Replacing the long-range repulsion in a C₁₁H₁₁ radical with one square by a short-range lower bound

The molecule is C₁₁H₁₁, with the SMILES [CH2]C=CC(C=C)=CC1=CC=C1. Its 11 carbons, numbered in that order, have one π orbital each, and the 11 bonds are 1–2–3–4–5–6, 7–8–9–10–11, 4–7 and 8–11. The Hamiltonian is H = −t Σ hᵢⱼ + U Σ nᵢ↑nᵢ↓ + Σ Vᵢⱼ(nᵢ − 1)(nⱼ − 1), where hᵢⱼ = Σσ (c†ᵢσ cⱼσ + h.c.) hops along a bond. Here t = 2.4 eV and U = 11.26 eV. The geometry is idealized as flat, with bonds of 1.4 Å, regular rings, radial bonds from the rings and 120° angles in the chains; 1–2–3–4, 2–3–4–5, 7–4–5–6, 3–4–7–8 and 4–7–8–11 are trans. The last sum has each pair of atoms once. At r Å apart, Vᵢⱼ is Ohno's form U/√(1 + (Ur/14.4)²) rounded to 0.01 eV, which at the shortest distances gives 7.59 eV at 1.40 Å, 6.11 eV at 1.98 Å and 5.25 eV at 2.425 Å.

E₀ is the lowest energy of this finite Pariser–Parr–Pople model with 11 π electrons. How much of the repulsion can a short-range model keep, while staying below it as an operator?

Bounds are rounded outwards (lower ones down, upper ones up), and the uniform repulsion W is rounded down. Errors come from the printed numbers.

Up to one-body terms the repulsion is ½Σᵢⱼ Vᵢⱼnᵢnⱼ, with Vᵢᵢ = U. Some of its rows are:
atom 1: 11.26, 7.59, 5.25, 3.67, 2.87, 2.77, 3.28, 2.51, 2.12, 1.87, 2.12
atom 2: 7.59, 11.26, 7.59, 5.25, 3.67, 3.28, 4.68, 3.28, 2.65, 2.28, 2.65
atom 3: 5.25, 7.59, 11.26, 7.59, 5.25, 4.68, 5.25, 3.67, 3.08, 2.50, 2.79
atom 4: 3.67, 5.25, 7.59, 11.26, 7.59, 5.25, 7.59, 5.25, 4.30, 3.24, 3.60
atom 5: 2.87, 3.67, 5.25, 7.59, 11.26, 7.59, 5.25, 4.68, 4.70, 3.31, 3.30
atom 6: 2.77, 3.28, 4.68, 5.25, 7.59, 11.26, 3.67, 3.28, 3.38, 2.57, 2.52

Put xᵢ = nᵢ − 1, so that Σxᵢ = 0; all eigenvalues below are on such neutral vectors. If V − W is positive semidefinite on them, dropping ½x·(V − W)x can only lower the energy. This is Onsager's argument, and it leaves the repulsion W and a one-body potential. The simpler model's ground state, tried in the full H, also gives an upper bound. A uniform on-site W can be as large as V's least eigenvalue, 1.800 eV, whose charge pattern is (0.04, −0.19, 0.30, −0.51, 0.26, −0.13, 0.43, −0.46, 0.23, −0.18, 0.22). With W = 1.8 eV, the dropped term's mean in H's numerical ground state is spread over V's eigenvectors as follows.

eigenvalue v | ⟨x²⟩ along it | ½(v − 1.8)⟨x²⟩
1.800 | 0.6665 | 0.000
2.078 | 0.5463 | 0.076
2.857 | 0.5585 | 0.295
3.394 | 0.5095 | 0.406
3.989 | 0.4833 | 0.529
5.113 | 0.3234 | 0.536
5.721 | 0.2733 | 0.536
9.132 | 0.1765 | 0.647
12.967 | 0.0794 | 0.443
20.204 | 0.0511 | 0.470

A small semidefinite program then chooses, for each of three ranges, a W that is positive semidefinite on neutral vectors and makes that mean nearly least, and V − W ⪰ 0 is checked exactly after rounding. The table has each entry where some W isn't 0.

atom or pair | V | W on-site | W up to one bond | W up to two bonds
1 | 11.26 | 6.12 | 6.61 | 8.73
2 | 11.26 | 0.23 | 4.31 | 6.73
3 | 11.26 | 3.41 | 4.20 | 5.48
4 | 11.26 | 0.08 | 3.71 | 4.89
5 | 11.26 | 2.49 | 3.38 | 4.94
6 | 11.26 | 3.10 | 5.56 | 6.13
7 | 11.26 | 3.50 | 4.67 | 4.41
8 | 11.26 | 0.46 | 2.91 | 5.85
9 | 11.26 | 2.28 | 5.12 | 5.68
10 | 11.26 | 2.48 | 6.23 | 8.09
11 | 11.26 | 2.56 | 4.11 | 7.90
1–2 | 7.59 | 0 | 2.11 | 4.38
2–3 | 7.59 | 0 | 0.91 | 2.75
3–4 | 7.59 | 0 | 1.25 | 1.77
4–5 | 7.59 | 0 | 0.84 | 1.91
4–7 | 7.59 | 0 | 1.25 | 1.60
5–6 | 7.59 | 0 | 1.25 | 2.24
7–8 | 7.59 | 0 | 1.16 | 1.84
8–9 | 7.59 | 0 | 0.83 | 2.31
8–11 | 7.59 | 0 | 0.26 | 3.54
9–10 | 7.59 | 0 | 2.28 | 3.53
10–11 | 7.59 | 0 | 1.78 | 4.42
1–3 | 5.25 | 0 | 0 | 1.62
2–4 | 5.25 | 0 | 0 | 0.30
3–5 | 5.25 | 0 | 0 | 0.18
3–7 | 5.25 | 0 | 0 | 0.34
4–6 | 5.25 | 0 | 0 | 0.48
4–8 | 5.25 | 0 | 0 | 0.40
5–7 | 5.25 | 0 | 0 | 0.11
7–9 | 4.99 | 0 | 0 | −0.33
7–11 | 4.99 | 0 | 0 | 0.65
8–10 | 6.11 | 0 | 0 | 2.27
9–11 | 6.11 | 0 | 0 | 2.02

Each interacting model's energy is certified by Barta's inequality in Lieb's cone of spin-reflection-positive states, in about 0.8 s. The best determinant found gives −20.843 eV, which is 1.432 eV above the last row's upper bound. Errors are measured from that bound, as shares of this correlation energy.

W | largest eigenvalue of V − W | dropped term's mean in H's state | Σ⟨nᵢ↑nᵢ↓⟩ in the simpler model | E₀ ≥ | E₀ ≤ | lower bound's error
none (Hartree) | 20.20 | 7.239 | 2.62 | −31.438 | −20.043 | 640%
uniform on-site | 18.40 | 3.938 | 2.29 | −27.013 | −21.222 | 331%
on-site | 17.94 | 2.984 | 2.14 | −25.847 | −21.479 | 249%
up to one bond | 13.09 | 1.241 | 1.98 | −23.662 | −22.094 | 97%
up to two bonds | 6.15 | 0.706 | 1.91 | −23.024 | −22.227 | 52%
all of V | 0.00 | 0.000 | 1.83 | −22.276 | −22.275 | –

Cutting V off in the fluctuations x, while keeping the one-body potential, isn't safe. Taking U alone or U and the bonds' Vᵢⱼ as W leaves least eigenvalues of −9.46 and −10.53 eV in V − W, and gives energies of about −13.012 and −30.279 eV, the first of which is above E₀.